The first gap of a non-separable two-dimensional optical lattice, without searching the zone

An atom in the infinite continuum has H = −(∂x² + 1.5∂y²) + V, of period 2π in each coordinate, with

V = −1.5 C₁ − C₂ + 0.3 C₃ − 0.4 C₄ + 0.3 C₅
C₁ = cos x
C₂ = cos y
C₃ = cos x cos y
C₄ = cos 2y
C₅ = cos 2x cos y

All quantities are dimensionless, and Eₙ(k) is the nth Bloch level. Bound Δ = min E₂(k) − max E₁(k).

Bounds are rounded outwards (lower ones down, upper ones up). Percentages and bounds on Δ come from the printed numbers.

First compare with separable potentials. For factors in [−1, 1], a product falls short of 1 by at most the sum of their shortfalls, and is at most the mean of their squares. Both bounds are exact at the origin:

−1 + cos x + cos y ≤ C₃ ≤ 1/2 + (1/4) cos 2x + (1/4) cos 2y
−1 + cos 2x + cos y ≤ C₅ ≤ 1/2 + (1/4) cos 4x + (1/4) cos 2y
V ≥ V₋ = −0.6 − 1.2 cos x + 0.3 cos 2x − 0.4 cos y − 0.4 cos 2y
V ≤ V₊ = 0.3 − 1.5 cos x + 0.075 cos 2x + 0.075 cos 4x − cos y − 0.25 cos 2y

Their bands are sums of one-dimensional bands, whose edges are periodic or antiperiodic levels. Leaving out the constants:

axis | V₋: band 1 starts above | V₋: band 2 starts above | V₊: band 1 ends below
x | −0.453 | 0.522 | −0.676
y | −0.076 | 0.570 | −0.237

So E₁ ≤ 0.3 − 0.676 − 0.237 = −0.613 and, exciting along y, E₂ ≥ −0.6 − 0.453 + 0.57 = −0.483. That proves Δ ≥ 0.13.

Next put walls at x, y = ±π. Every Bloch state is allowed by free (Neumann) walls, and every state within hard (Dirichlet) walls obeys any Bloch condition. So at all k, E₂ is at least the second free level N₂, and E₁ at most the first hard level D₁. The box's states separate by parity. Term by term V ≥ −(1.5×1 + 1×1 + 0.3×1 + 0.4×1 + 0.3×1) = −3.5, and subdividing the cell proves V ≥ v = −2.31.

The factor cosⁿ(x/2) vanishes on the walls, and has ⟨−∂x²⟩ = n²/(8n − 4) and ⟨cos hx⟩ = n!²/[(n − h)!(n + h)!]. The product with n = 2 and 2 has kinetic energy 1/3 + 1/2, and ⟨C₁⟩ = 2/3, ⟨C₂⟩ = 2/3, ⟨C₃⟩ = 4/9, ⟨C₄⟩ = 1/6 and ⟨C₅⟩ = 1/9. So D₁ ≤ −0.733, which with the bound from V₋ gives Δ ≥ 0.25.

N₂ is the least of the second all-even free level and the other parities' lowest ones. To see how one is bounded, take the lowest that is odd only in y.

function | kinetic energy t | mean square
f₁ = sin(y/2) | 0.375 | 1/2
f₂ = cos x sin(y/2) | 1.375 | 1/4
f₃ = sin(3y/2) | 3.375 | 1/2
f₄ = cos 2x sin(y/2) | 4.375 | 1/4
f₅ = cos x sin(3y/2) | 4.375 | 1/4
f₆ = cos 2x sin(3y/2) | 7.375 | 1/4
f₇ = cos 3x sin(y/2) | 9.375 | 1/4
f₈ = sin(5y/2) | 9.375 | 1/2
f₉ = cos x sin(5y/2) | 10.375 | 1/4
f₁₀ = cos 3x sin(3y/2) | 12.375 | 1/4

C₁f₁ = f₂
C₂f₁ = −(1/2) f₁ + (1/2) f₃
C₃f₁ = −(1/2) f₂ + (1/2) f₅
C₄f₁ = −(1/2) f₃ + (1/2) f₈
C₅f₁ = −(1/2) f₄ + (1/2) f₆
Vf₁ = 0.5 f₁ − 1.65 f₂ − 0.3 f₃ − 0.15 f₄ + 0.15 f₅ + 0.15 f₆ − 0.2 f₈
C₁f₂ = (1/2) f₁ + (1/2) f₄
C₂f₂ = −(1/2) f₂ + (1/2) f₅
C₃f₂ = −(1/4) f₁ + (1/4) f₃ − (1/4) f₄ + (1/4) f₆
C₄f₂ = −(1/2) f₅ + (1/2) f₉
C₅f₂ = −(1/4) f₂ + (1/4) f₅ − (1/4) f₇ + (1/4) f₁₀
Vf₂ = −0.825 f₁ + 0.425 f₂ + 0.075 f₃ − 0.825 f₄ − 0.225 f₅ + 0.075 f₆ − 0.075 f₇ − 0.2 f₉ + 0.075 f₁₀

Orthogonal to f₁ and f₂, H ≥ t + v ≥ 3.375 − 2.31 = 1.065. So E = −0.11 is a lower bound if the Schur complement of H − E on f₁ and f₂ is nonnegative. Each other function lowers that by at most the product of its couplings over t + v − E, which leaves 1/2 × [[a, b], [b, c]], with
a = 0.985 − 0.09/1.175 − 0.0225/2.175 − 0.01125/5.175 − 0.04/7.175 ≥ 0.89
c = 0.955 − 0.005625/1.175 − 0.365625/2.175 − 0.0028125/5.175 − 0.0028125/7.175 − 0.02/8.175 − 0.0028125/10.175 ≥ 0.778
|b| = |−0.825 + 0.0225/1.175 − 0.045/2.175 − 0.005625/5.175| ≤ 0.828
As a > 0 and ac ≥ b², this level is at least −0.11. That is above the −0.483 from V₋.

In large bases of sines and cosines, Ritz's method and a Schur complement, with V ≥ −2.31 on the omitted functions, give:

walls | first function | its energy | lowest level | second level
free | 1 | 0 | [−0.919, −0.918] | [0.705, 0.706]
free | sin(y/2) | 0.875 | [−0.00137, −0.00136] | –
free | sin(x/2) | 1 | [0.223, 0.224] | –
free | sin(x/2) sin(y/2) | 1.95 | [1.491, 1.492] | –
hard | cos(x/2) cos(y/2) | −0.55 | [−0.78128, −0.78127] | –

So N₂ ≥ −0.00137, from the sin(y/2) level, D₁ ≤ −0.78127, and Δ ≥ 0.77990. Conversely, E₂ ≤ −0.00136 at k = (0, 1/2) and E₁ ≥ −0.78128 at (1/2, 1/2), so Δ ≤ 0.77992. Reflected in the walls, a box's states are Bloch states, and here the walls lose nothing within the precision. Smaller bases, with at least one function for each level, fall short of that upper bound on Δ as follows.

kinetic energy up to | free functions | N₂ ≥ | D₁ ≤ | Δ ≥ | relative shortfall | time
1 | 5 | −1.52 | −0.54 | −0.98 | 226% | 11 ms
2.5 | 10 | −0.11 | −0.54 | 0.43 | 45% | 27 ms
5 | 17 | −0.004 | −0.771 | 0.767 | 1.7% | 12 ms
10 | 33 | −0.00196 | −0.78096 | 0.77900 | 0.12% | 12 ms
20 | 60 | −0.00137 | −0.78127 | 0.77990 | 0.0026% | 18 ms

Moving one pair of walls to 0 and 2π gives N₂ ≥ −0.901 and D₁ ≤ 0.29 for x; N₂ ≥ −0.802 and D₁ ≤ 0.008 for y. Each of these fails to separate the bands.